Raising a lower bound with T1 and T2 operators, a few at a time: one C–C π bond and two unpaired electrons of triplet 1,3-pentadiene

Triplet 1,3-pentadiene (C₅H₈, SMILES C=C/C=C/C, with its heavy atoms numbered from the left). Bond lengths in Å: C2–C3 1.36. We keep 4 electrons in 4 localized ROHF/6-31G orbitals of the triplet, and freeze the other 34. Filled in the mean field: 1 = π(C2–C3). Half filled: 2 = p(C1), 3 = p(C4). Empty: 4 = π*(C2–C3).

Let a_p and b_p remove an up and a down electron from orbital p, and E_pq = a_p†a_q + b_p†b_q. Then H = Σ h_pq E_pq + ½ Σ (pq|rs) (E_pq E_rs − δ_qr E_ps) is defined by these rounded integrals, with h_pq = h_qp and (pq|rs) = (qp|rs) = (rs|pq). Any others are set to zero. That can drop small repulsion integrals, apart from their mean field, which we add to h. With that and the rounding, this H is only a model of the active space. Energies are in millihartree.
h11 = −1345, h22 = −1026, h33 = −996, h44 = −952, h12 = 6, h13 = 9, h14 = −2, h23 = 62, h24 = −76, h34 = 82
(11|11) = 415, (11|22) = 282, (11|33) = 273, (11|44) = 429, (22|22) = 494, (22|33) = 167, (22|44) = 291, (33|33) = 486, (33|44) = 289, (44|44) = 464
(12|12) = 41, (13|13) = 37, (14|14) = 109, (24|24) = 41, (34|34) = 42
(11|12) = −37, (11|13) = −37, (11|14) = 2, (11|23) = −2, (11|24) = 37, (11|34) = −41, (22|12) = 66, (22|13) = −33, (22|14) = 7, (22|24) = −66, (22|34) = −34, (33|12) = −34, (33|13) = 61, (33|14) = −8, (33|24) = 34, (33|34) = 68, (44|12) = −40, (44|13) = −36, (44|23) = −2, (44|24) = 42, (44|34) = −42
(12|13) = −9, (12|14) = 31, (12|24) = −38, (12|34) = −6, (13|14) = −32, (13|24) = 8, (13|34) = 36, (14|24) = −31, (14|34) = −29, (24|34) = 6

E₀ is the lowest energy of this finite-basis H for 4 electrons with total spin 1. ⟨H⟩ is linear in the moments γ_pq = ⟨E_pq⟩ and Γ(pq|rs) = ⟨E_pq E_rs⟩ − δ_qr γ_ps, the spin-free one- and two-electron reduced density matrices (RDMs). As H is real, we can take the state to be real, with γ_pq = γ_qp and Γ(pq|rs) = Γ(rs|pq) = Γ(qp|sr). Minimizing ⟨H⟩ over all values of the moments that meet a chosen set of necessary conditions is a semidefinite program, and gives a lower bound (the variational 2-RDM method, or bootstrap).

Our operators are the excitations E_pq, the triplet excitations M_pq = √6 b_p†a_q, the singlet pairs S_pq = b_q a_p + b_p a_q, the triplet pairs T_pq = √6 a_q a_p, the hole pairs S† and T†, and c_p = √2 a_p and c†. The square roots only clear fractions. Averaging a state over all directions of its spin leaves γ and Γ unchanged, so we always do so, for trial states too. Then γ and Γ determine the averages of our operators' products, through ⟨a_p†a_q⟩ = γ_pq/2, ⟨a_p†b_r†b_s a_q⟩ = [2Γ(pq|rs) + Γ(ps|rq)]/6 and ⟨a_p†a_r†a_s a_q⟩ = [Γ(pq|rs) − Γ(ps|rq)]/6, and the same with a and b exchanged.

The N-representability conditions that we impose are:
- Sum rules, two for the number of electrons and one for the total spin: Σ γ_pp = 4, Σ_r Γ(pq|rr) = 3γ_pq and Σ Γ(pq|qp) = −4.
- The square O†O has ⟨O†O⟩ ≥ 0 for every real combination O of the operators in a chosen basis, so that their moment matrix ⟨A†B⟩ is positive semidefinite. It has a block for each type of operator, and the constant 1 counts as type E. Complete blocks give the P (S, T), Q (S†, T†) and G (E, M) conditions.

For a cubic operator O, the three-body terms cancel in the anticommutator {O†, O} = O†O + OO†, which we take as its square. So ⟨{O†, O}⟩ ≥ 0 is one more condition on the same moments (Erdahl). Cubic operators in the basis get blocks of their own, with entries ⟨{A†, B}⟩. The blocks Ec and Ma hold the products E_pq c_r (spin 1/2) and M_pq a_r (spin 3/2), and if complete they give the T2 condition. Sc and Ta hold S_pq c_r (spin 1/2) and T_pq a_r (spin 3/2), and give T1. Not all are independent, as S_pq c_r + S_qr c_p + S_rp c_q = 0.

This H is small enough to diagonalize, so we do that first. To make a trial state, we take the main kets of the exact lowest state, and optimize and round their amplitudes. This trial state, which we don't normalize, gives an upper bound. In its kets, pq creates the singlet pair a_p†b_q† + a_q†b_p†, pp creates a_p†b_p†, and a lone p creates a_p†.
ψ = 200|11 2 3⟩ − 29|44 2 3⟩ + 26|23 1 4⟩ − 12|22 3 4⟩ − 12|33 2 4⟩ + 10|44 1 2⟩ − 10|44 1 3⟩ − 9|33 1 4⟩ − 8|22 1 4⟩ + 4|33 1 2⟩ − 3|11 3 4⟩ − 3|22 1 3⟩
Its energy is U ≈ −3130.826, and its correlation energy, counted from its first ket, is 33. The orbitals hold 1.91, 1.00, 1.00 and 0.09 electrons. By the gap we mean U minus the lower bound, and by a gain or loss a rise or fall of the lower bound. We also use E₀ to judge our progress and decide when to stop.

We start with every linear and quadratic operator in the basis. The bound is then −3136.13.

At each step we look for single operators or small groups that would rule out the current minimizer, and shortlist them, mainly by cheap estimates that use ψ. We try each candidate by solving again, and keep the one that raises the bound most per operator. Those that we show or work through are picked afterwards: the winner, and a sample that favours large gains and violations. Choices are made before rounding, and ties or very near ties are broken arbitrarily. Gains, losses and computed bounds follow from the rounded gaps, so a very small gain or loss shows as zero. Moments, matrix entries, weights and other diagnostics are each rounded from unrounded values, so they can disagree in the last digits, or show as zero when small. Numbers are computed in floating point unless they are called proved. Proved bounds are rounded outwards, and the windows between them come from the printed numbers, as do percentages. By the minimizer we mean the optimal moments, taken near their analytic centre if they aren't unique.

The dual solution is a certificate: it writes ⟨H⟩ as the bound plus nonnegative terms, such as weighted squares. A term's slack is its value in ψ, so the slacks add up to the gap and show where the bound, or ψ, falls short. In a tight certificate, an operator's square can therefore have a large weight only if the operator nearly annihilates ψ. A certificate's split into squares isn't unique, so squares that we quote in different places can come from different splits.

Step 1. The gap is 5.30. We try 23 candidates, and show 7.
Terms with most slack, taking at most one from each block: the square of M14 − 0.17 M41 + 0.14 M22 − 0.14 M33 + … with weight 44 has 1.1; the square of E12 − 0.73 E24 + 0.34 E32 − 0.34 + … with weight 33 has 1.1; the square of S13† + 0.46 S23† + 0.42 S14† − 0.28 S11† + … with weight 22 has 0.6.
Gains from some candidates: E21c1, E21c4, E23c4, E24c1 and E24c4 → 0.54; E21c1, E21c4 and E24c4 → 0.17; E31c1, E31c4 and E34c4 → 0.18; E31c2, E31c4, E32c4, E34c1 and E34c4 → 0.72; S22c1, S22c3, S23c1, S24c3 and S44c1 → 1.06; S22c3, S23c1, S24c3 and S44c1 → 0.71; S23c1, S33c2, S34c2 and S44c1 → 0.71.
A larger group can help where its members can't. So when progress is slow, we may also add many of a block's operators at once, and repeatedly drop those that the certificate needs least. Of the groups along the way that are small enough for one step (never over 14) and keep over 15% of the gain that the pruning starts with, we take the one that gains most per operator. Blocks that are hardly violated or lack fewer than four operators are left out. A dash means that the operators added gain too little to be worth pruning, or that pruning left no such group.
block | lowest eigenvalue if complete | missing operators | gain from all | group left by pruning | its gain | per operator
Ec | −0.10 | 64 | 5.16 | E11c2, E12c1, E12c3, E13c2, E14c2, E41c2, E42c2, E42c3, E42c4, E43c2, E44c2 | 1.59 | 0.14
Ma | −0.0025 | 24 | 0.00 | – | – | –
Sc | −0.12 | 24 | 4.64 | S11c2, S11c3, S11c4, S12c4, S22c1, S23c1, S24c1, S33c1, S34c1, S34c2, S44c2, S44c3 | 3.62 | 0.30
We keep S11c2, S11c3, S11c4, S12c4, S22c1, S23c1, S24c1, S33c1, S34c1, S34c2, S44c2 and S44c3.

If a square averages to −v at the minimizer, forcing it up to zero should raise the bound by about kv²/2, where k is its stiffness. A new operator often gains more than that, since it allows other squares too. One extra solve gives the stiffness of every square: 1/k = gᵀ(∇²Φ)⁻¹g, where g is the gradient of that average with respect to the independent moments, and Φ = −μ Σ log det is the interior-point solver's barrier, summed over the blocks and scalar inequalities, at the central path's point with μ = gap/200.

Step 2. The gap is 1.678. We try 12 candidates, and show 8.
Terms with most slack: the square of S12c4 + 0.76 S23c1 + 0.31 S22c1 + 0.31 S33c1 + … with weight 35 has 0.43; the square of E13 + 0.56 E24 + 0.52 E12 + 0.69 + … with weight 24 has 0.41; the square of M14 − 0.14 M41 + 0.14 M22 − 0.13 M33 + … with weight 21 has 0.23.
(a) The minimizer has γ44 = 0.096 (0.090 in ψ) and Γ(12|24) = 0.164 (0.139 in ψ; coefficient −76 in ⟨H⟩, counting every term with this moment). For A = S12c4, B = S33c4, C = S11c2 and D = S44c2,
⟨{A†, A}⟩ = 4 − 2γ11 − 2γ22 − 2γ44 + 2Γ(11|22) + Γ(11|44) + 2Γ(12|21) + Γ(22|44) = 0.0474
⟨{A†, B}⟩ = 4Γ(13|23) = −0.0162, ⟨{B†, B}⟩ = 8 − 8γ33 − 4γ44 + 4Γ(33|33) + 4Γ(33|44) = 0.031
⟨{A†, C}⟩ = 2γ14 − 2Γ(11|14) + 2Γ(12|24) = 0.329, ⟨{B†, C}⟩ = 0, ⟨{C†, C}⟩ = 8 − 8γ11 − 4γ22 + 4Γ(11|11) + 4Γ(11|22) = 3.81
⟨{A†, D}⟩ = 2γ14 − 2Γ(12|24) − 2Γ(14|22) − 2Γ(14|44) = −0.325, ⟨{B†, D}⟩ = −4Γ(23|43) = −0.010, ⟨{C†, D}⟩ = 4Γ(14|14) = −1.14, ⟨{D†, D}⟩ = 8 − 4γ22 − 8γ44 + 4Γ(22|44) + 4Γ(44|44) = 3.82
So O = A + 0.5B − 0.07C + 0.07D has ⟨{O†, O}⟩ = −0.0048, against 0.0059 in ψ.
Adding S33c4 would give the enlarged matrix the lowest eigenvalue −0.0074, whose eigenvector's square has stiffness 3100, which suggests a gain of 0.085. It gains 0.132.
(b) The minimizer has γ34 = −0.039 (−0.018 in ψ; coefficient 164 in ⟨H⟩) and Γ(13|33) = 0.034 (0.025 in ψ; coefficient 122 in ⟨H⟩). For A = S23c1, B = S33c2 and C = S34c2,
⟨{A†, A}⟩ = 4 − 2γ11 − 2γ22 − 2γ33 + Γ(11|22) + Γ(11|33) + 2Γ(22|33) + 2Γ(23|32) = 0.1305
⟨{A†, B}⟩ = 2γ13 + 2Γ(12|23) − 2Γ(13|33) = −0.0263, ⟨{B†, B}⟩ = 8 − 4γ22 − 8γ33 + 4Γ(22|33) + 4Γ(33|33) = 0.0285
⟨{A†, C}⟩ = γ14 + Γ(12|24) − Γ(13|34) − Γ(14|33) = 0.320, ⟨{B†, C}⟩ = −4γ34 + 2Γ(22|34) + 4Γ(33|34) = 0.019, ⟨{C†, C}⟩ = 4 − 2γ22 − 2γ33 − 2γ44 + Γ(22|33) + Γ(22|44) + 2Γ(33|44) + 2Γ(34|43) = 1.00
So O = A + B − 0.3C has ⟨{O†, O}⟩ = −0.0070, against 0.026 in ψ.
Adding S33c2 would give eigenvalue −0.012 and stiffness 1600, so we expect 0.12. It gains 0.183.
Gains from other candidates: S12c3 → 0.177; S13c2 → 0.177; S13c4 → 0.254; S14c3 → 0.254; S23c4 → 0.070; S44c1 → 0.051.
We keep S13c4, which takes three electrons from π(C2–C3), p(C4) and π*(C2–C3). Since S13c4 takes an electron from the nearly empty π*(C2–C3), and its adjoint puts an electron into the nearly full π(C2–C3), both nearly annihilate ψ, and its square averages to only 0.038 there. The new certificate has S13c4 in the square of S13c4 − 0.76 S23c1 − 0.5 S33c1 − 0.5 S12c4 + …, with weight 17, and its cross terms with S13c4 supply −25 of the coefficient −152 of γ24 in ⟨H⟩.

Step 3. The gap is 1.424. We try 16 candidates, and show 9.
Slack in each block or other part of the certificate, leaving out any that rounds to zero: E 0.51, M 0.13, S 0.09, S† 0.12, Sc 0.57.
(a) The minimizer has Γ(12|22) = 0.026 (0.021 in ψ; coefficient 132 in ⟨H⟩) and Γ(13|32) = −0.026 (−0.022 in ψ; coefficient 0 in ⟨H⟩). For A = S22c3, B = S23c1 and C = S34c2,
⟨{A†, A}⟩ = 8 − 8γ22 − 4γ33 + 4Γ(22|22) + 4Γ(22|33) = 0.021
⟨{A†, B}⟩ = 2γ12 − 2Γ(12|22) + 2Γ(13|32) = −0.028, ⟨{B†, B}⟩ = 4 − 2γ11 − 2γ22 − 2γ33 + Γ(11|22) + Γ(11|33) + 2Γ(22|33) + 2Γ(23|32) = 0.127
⟨{A†, C}⟩ = 2γ24 − 2Γ(22|24) − 2Γ(23|34) − 2Γ(24|33) = 0.015, ⟨{B†, C}⟩ = γ14 + Γ(12|24) − Γ(13|34) − Γ(14|33) = 0.323, ⟨{C†, C}⟩ = 4 − 2γ22 − 2γ33 − 2γ44 + Γ(22|33) + Γ(22|44) + 2Γ(33|44) + 2Γ(34|43) = 1.00
So O = A + B − 0.3C has ⟨{O†, O}⟩ = −0.021, against 0.033 in ψ.
Adding S22c3 would give eigenvalue −0.018 and stiffness 1600, so we expect 0.26. It gains 0.416.
(b) The minimizer has γ12 = 0.038 (0.032 in ψ; coefficient 12 in ⟨H⟩) and γ44 = 0.096 (0.090 in ψ). For A = S12c4, B = S22c4, C = S11c4 and D = S11c2,
⟨{A†, A}⟩ = 4 − 2γ11 − 2γ22 − 2γ44 + 2Γ(11|22) + Γ(11|44) + 2Γ(12|21) + Γ(22|44) = 0.0473
⟨{A†, B}⟩ = −4γ12 + 4Γ(12|22) + 2Γ(12|44) = −0.0009, ⟨{B†, B}⟩ = 8 − 8γ22 − 4γ44 + 4Γ(22|22) + 4Γ(22|44) = 0.030
⟨{A†, C}⟩ = −4γ12 + 4Γ(11|12) + 2Γ(12|44) = −0.0182, ⟨{B†, C}⟩ = 4Γ(12|12) = 0.0060, ⟨{C†, C}⟩ = 8 − 8γ11 − 4γ44 + 4Γ(11|11) + 4Γ(11|44) = 0.033
⟨{A†, D}⟩ = 2γ14 − 2Γ(11|14) + 2Γ(12|24) = 0.327, ⟨{B†, D}⟩ = −4Γ(12|14) = 0.208, ⟨{C†, D}⟩ = −4γ24 + 4Γ(11|24) = 0.032, ⟨{D†, D}⟩ = 8 − 8γ11 − 4γ22 + 4Γ(11|11) + 4Γ(11|22) = 3.81
So O = A + 0.7B + 0.5C − 0.13D has ⟨{O†, O}⟩ = −0.0077, against 0.0059 in ψ.
Adding S22c4 would give eigenvalue −0.010 and stiffness 3200, so we expect 0.16. It gains 0.221.
Gains from other candidates: S12c3 → 0.130; S13c2 → 0.130; S13c2 and S23c4 → 0.433; S22c3, S24c3 and S33c2 → 0.607; S22c3 and S33c2 → 0.489; S23c4 → 0.144; S33c4 → 0.221.
We keep S22c3, which takes three electrons from p(C1) and p(C4).

Step 4. The gap is 1.008. We try 10 candidates, and show 8.
The minimizer has γ12 = 0.037 (0.032 in ψ; coefficient 12 in ⟨H⟩) and γ44 = 0.094 (0.090 in ψ). For A = S12c4, B = S22c4, C = S11c4 and D = S11c2,
⟨{A†, A}⟩ = 4 − 2γ11 − 2γ22 − 2γ44 + 2Γ(11|22) + Γ(11|44) + 2Γ(12|21) + Γ(22|44) = 0.0458
⟨{A†, B}⟩ = −4γ12 + 4Γ(12|22) + 2Γ(12|44) = 0.0017, ⟨{B†, B}⟩ = 8 − 8γ22 − 4γ44 + 4Γ(22|22) + 4Γ(22|44) = 0.0249
⟨{A†, C}⟩ = −4γ12 + 4Γ(11|12) + 2Γ(12|44) = −0.0176, ⟨{B†, C}⟩ = 4Γ(12|12) = 0.0061, ⟨{C†, C}⟩ = 8 − 8γ11 − 4γ44 + 4Γ(11|11) + 4Γ(11|44) = 0.033
⟨{A†, D}⟩ = 2γ14 − 2Γ(11|14) + 2Γ(12|24) = 0.317, ⟨{B†, D}⟩ = −4Γ(12|14) = 0.216, ⟨{C†, D}⟩ = −4γ24 + 4Γ(11|24) = 0.029, ⟨{D†, D}⟩ = 8 − 8γ11 − 4γ22 + 4Γ(11|11) + 4Γ(11|22) = 3.81
So O = A + 0.9B + 0.4C − 0.14D has ⟨{O†, O}⟩ = −0.0071, against 0.0080 in ψ.
Adding S22c4 would give eigenvalue −0.0074 and stiffness 3000, so we expect 0.082. It gains 0.127.
Other candidates:
add | lowest eigenvector of the enlarged matrix | eigenvalue −v | eigenvector's square in ψ | k | kv²/2 | gain
S12c3 | 0.6 S12c4 + 0.5 S23c1 − 0.3 S34c1 + 0.05 S12c3 + … | −0.0024 | 0.0058 | 36000 | 0.10 | 0.109
S12c3, S23c4 | 0.6 S23c4 + 0.6 S12c4 − 0.4 S22c3 − 0.2 S24c1 + … | −0.017 | 0.0043 | 770 | 0.11 | 0.180
S13c2 | 0.7 S12c4 + 0.5 S23c1 − 0.3 S34c1 − 0.06 S13c2 + … | −0.0025 | 0.0062 | 30000 | 0.094 | 0.109
S23c4 | 0.6 S23c1 + 0.4 S24c1 + 0.3 S22c3 − 0.2 S23c4 + … | −0.0033 | 0.0037 | 4200 | 0.023 | 0.062
S24c3 | 0.7 S23c1 + 0.4 S24c1 + 0.3 S22c3 + 0.2 S24c3 + … | −0.0036 | 0.0041 | 3700 | 0.024 | 0.062
S33c2 | 0.6 S23c1 + 0.6 S33c2 + 0.3 S22c3 − 0.2 S34c1 + … | −0.010 | 0.0063 | 1100 | 0.055 | 0.073
S33c4 | 0.6 S12c4 + 0.5 S33c4 + 0.5 S13c4 − 0.4 S34c1 + … | −0.0079 | 0.0030 | 4200 | 0.13 | 0.156
We keep S33c4, which takes three electrons from p(C4) and π*(C2–C3).

Step 5. The gap is 0.852. We try 9 candidates, and show 7.
Terms with most slack: the square of S12c4 + 0.97 S23c1 − 0.91 S13c4 + 0.63 S33c1 + … with weight 19 has 0.28; the square of M14 + 0.13 M22 − 0.13 M33 − 0.13 M41 + … with weight 23 has 0.23.
add | eigenvector | −v | in ψ | k | kv²/2 | gain
S12c3 | 0.6 S23c1 + 0.5 S12c4 + 0.3 S22c1 + 0.06 S12c3 + … | −0.0024 | 0.0045 | 14000 | 0.040 | 0.077
S13c2 | 0.6 S23c1 + 0.5 S12c4 + 0.3 S22c1 − 0.07 S13c2 + … | −0.0026 | 0.0049 | 11000 | 0.037 | 0.077
S13c2, S33c2, S44c1 | 0.6 S23c1 + 0.5 S33c2 − 0.4 S44c1 − 0.2 S34c2 + … | −0.010 | 0.0053 | 830 | 0.042 | 0.174
S23c4 | 0.7 S23c1 + 0.3 S22c1 + 0.3 S22c3 − 0.2 S23c4 + … | −0.0031 | 0.0035 | 5500 | 0.026 | 0.047
S24c3 | 0.7 S23c1 + 0.3 S22c1 + 0.3 S22c3 + 0.2 S24c3 + … | −0.0033 | 0.0038 | 4800 | 0.026 | 0.047
S33c2 | 0.6 S33c2 + 0.5 S23c1 − 0.4 S33c1 − 0.3 S24c1 + … | −0.0058 | 0.0035 | 1400 | 0.024 | 0.068
S44c1 | 0.8 S44c1 − 0.3 S23c1 − 0.3 S24c1 − 0.2 S22c3 + … | −0.0051 | 0.0035 | 880 | 0.011 | 0.016
We keep S12c3, which takes three electrons from π(C2–C3), p(C1) and p(C4).

Step 6. The gap is 0.775. We try 5 candidates, and show 4.
add | eigenvector | −v | in ψ | k | kv²/2 | gain
S22c4 | 0.6 S12c4 + 0.6 S22c4 − 0.4 S24c1 − 0.2 S22c3 + … | −0.0050 | 0.0025 | 2500 | 0.031 | 0.040
S23c4 | 0.6 S23c4 + 0.5 S12c4 − 0.4 S22c3 + 0.3 S11c4 + … | −0.0058 | 0.0026 | 980 | 0.016 | 0.028
S33c2 | 0.6 S33c2 + 0.5 S23c1 − 0.3 S33c1 − 0.3 S24c1 + … | −0.0072 | 0.0038 | 1300 | 0.034 | 0.079
S44c1 | 0.8 S44c1 − 0.3 S24c1 − 0.3 S23c1 + 0.2 S13c4 + … | −0.0050 | 0.0039 | 1100 | 0.014 | 0.019
We keep S33c2, which takes three electrons from p(C1) and p(C4). The new certificate has S33c2 in the square of S13c4 − 0.88 S24c1 − 0.63 S33c1 + 0.49 S33c2 + …, with weight 25, and its cross terms with S33c2 supply −63 of the coefficient −68 of Γ(12|33) in ⟨H⟩.

Step 7. The gap is 0.696. We try 4 candidates.
Slack by part: E 0.02, M 0.23, S 0.03, S† 0.06, Sc 0.36.
add | eigenvector | −v | in ψ | k | kv²/2 | gain
S22c4 | 0.6 S22c4 + 0.4 S13c4 + 0.4 S12c4 − 0.4 S24c1 + … | −0.0017 | 0.0017 | 5400 | 0.008 | 0.015
S23c4 | 0.6 S11c4 + 0.5 S23c4 − 0.4 S22c3 + 0.2 S34c1 + … | −0.0021 | 0.0024 | 1900 | 0.004 | 0.009
S24c3 | 0.6 S11c4 − 0.5 S24c3 − 0.4 S22c3 − 0.4 S34c2 + … | −0.0018 | 0.0019 | 2600 | 0.004 | 0.009
S44c1 | 0.7 S44c1 − 0.5 S23c1 − 0.3 S33c2 − 0.2 S22c3 + … | −0.0043 | 0.0030 | 1000 | 0.009 | 0.018
We keep S44c1, which takes three electrons from π(C2–C3) and π*(C2–C3). Since S44c1 takes an electron from the nearly empty π*(C2–C3), and its adjoint puts an electron into the nearly full π(C2–C3), both nearly annihilate ψ, and its square averages to only 0.021 there. The new certificate has S44c1 in the square of S13c4 + 0.52 S12c4 − 0.49 S44c1 − 0.36 S24c1 + …, with weight 12, and its cross terms with S44c1 supply −29 of the coefficient −152 of γ24 in ⟨H⟩.

Step 8. The gap is 0.678. We try 3 candidates.
add | eigenvector | −v | in ψ | k | kv²/2 | gain
S22c4 | 0.6 S22c4 − 0.5 S23c1 − 0.3 S24c1 − 0.3 S22c3 + … | −0.00074 | 0.0013 | 4900 | 0.001 | 0.006
S23c4 | 0.6 S23c4 − 0.5 S22c3 + 0.5 S11c4 − 0.3 S23c1 + … | −0.0017 | 0.0023 | 3100 | 0.004 | 0.008
S24c3 | 0.5 S24c3 + 0.5 S22c3 − 0.4 S11c4 + 0.4 S23c1 + … | −0.0015 | 0.0019 | 4100 | 0.005 | 0.008
We keep S23c4, which takes three electrons from p(C1), p(C4) and π*(C2–C3). To see why S23c4 and S12c3 go together, note that S23c4|23 1 4⟩ = −2 S12c3|11 2 3⟩. These kets have amplitudes 26 and 200 in ψ, so they cancel in S23c4 + 0.26 S12c3. Its square averages to 0.056 in ψ, against 0.13 for S23c4 alone. The new certificate has S23c4 in the square of S23c4 + 0.49 S24c1 − 0.48 S22c3 + 0.38 S12c3 + …, with weight 15, and its cross terms with S23c4 supply 11 of the coefficient 72 of Γ(13|34) in ⟨H⟩.

Step 9. The gap is 0.670. We try 1 candidate.
Gains from some candidates: S22c4 → 0.012.
We keep S22c4, which takes three electrons from p(C1) and π*(C2–C3). Note that S22c4|22 3 4⟩ = −S11c2|11 2 3⟩. These kets have amplitudes −12 and 200 in ψ, so they cancel in S22c4 − 0.06 S11c2. Its square averages to 0.016 in ψ, against 0.028 for S22c4 alone. The new certificate has S22c4 in the square of S24c1 − 0.63 S13c4 − 0.51 S22c4 + 0.41 S12c4 + …, with weight 50, and its cross terms with S22c4 supply −42 of the coefficient −80 of Γ(12|44) in ⟨H⟩.

At steps 7 and 8 we also tried adding many operators at once and pruning them, but got no better small group. With 20 operators added, the bound is −3131.484 and the gap is 0.658. We stop here, because we find no candidate to shortlist. Before stopping, we also tried adding many operators at once and pruning them. Along the way we also measured E11c2, E12c1, E12c4, E14c2, E21c4, E22c2, E32c1, E32c3, E34c2, E41c1, E41c2, E42c1, E42c4 and E44c2 together, which would have gained 0.061, but we passed them over for gaining too little in all.

To judge what completing one block would gain, we can add up kv²/2 over the negative eigenvectors that it would have at the last minimizer:
block | lowest eigenvalue | Σ kv²/2 | gain
Ec | −0.013 | 1.6 | 0.531
Ma | 0.035 | 0 | 0.000
Sc | 0 | 0 | 0.000
Ta | 0.078 | 0 | 0.000
Completing every cubic block would leave a gap of 0.127.

To see which of the first 8 choices still matter, we take each out of the final basis in turn:
operators | gain when added | loss if removed now
S11c2, S11c3, S11c4, S12c4, S22c1, S23c1, S24c1, S33c1, S34c1, S34c2, S44c2, S44c3 | 3.62 | 3.77
S13c4 | 0.254 | 0.167
S22c3 | 0.416 | 0.013
S33c4 | 0.156 | 0.012
S12c3 | 0.077 | 0.009
S33c2 | 0.079 | 0.012
S44c1 | 0.018 | 0.007
S23c4 | 0.008 | 0.014

Call an orbital full if it holds over 1.5 electrons in ψ, empty if under 0.5, and otherwise half-full. This is what the bound loses when a whole class of operators is taken out of the basis, leaving aside the constant and any linear operators:
block | takes electrons from | puts them into | operators | loss
Sc | full, full, half-full | – | 2 | 0.362
Sc | empty, full, full | – | 1 | 0.001
Sc | full, half-full, half-full | – | 4 | 1.615
Sc | empty, full, half-full | – | 4 | 2.34
Sc | half-full, half-full, half-full | – | 2 | 0.100
Sc | empty, half-full, half-full | – | 4 | 1.723
Sc | empty, empty, full | – | 1 | 0.007
Sc | empty, empty, half-full | – | 2 | 0.343

The sum-of-squares certificate for the conditions that we chose, rounded to rational numbers and verified in exact arithmetic, proves E₀ ≥ −3131.485. These are some of its main squares:
weight | operator | slack
60 | E11 + 0.99 E44 + 0.5 E22 − 2.5 + … | 0.01
74 | S24c1 + 0.46 S12c4 − 0.35 S22c1 − 0.34 S22c4 + … | 0.04
68 | S34c1 + 0.42 S13c4 + 0.36 S33c1 − 0.35 S33c4 + … | 0.04
35 | S12c4 + 0.32 S13c4 + 0.28 S23c1 + 0.28 S33c1 + … | 0.09
30 | S13c4 − 0.4 S22c1 − 0.37 S23c1 + 0.36 S22c4 + … | 0.06
10 | S23c4 + 0.63 S33c2 − 0.62 S22c3 + 0.39 S12c3 + … | 0.05
The sum E11 + E44 counts the electrons in π(C2–C3) and π*(C2–C3) together, and that number fluctuates much less than its parts: its variance is 0.012 in ψ, against 0.14 for E11 alone.

With the trial state, we have proved −3131.485 ≤ E₀ ≤ −3130.825, a window of 0.660, or 2.0% of ψ's correlation energy. Our earlier diagonalization gave E₀ ≈ −3130.874, so the lower bound is off by 0.611 and the upper by 0.049.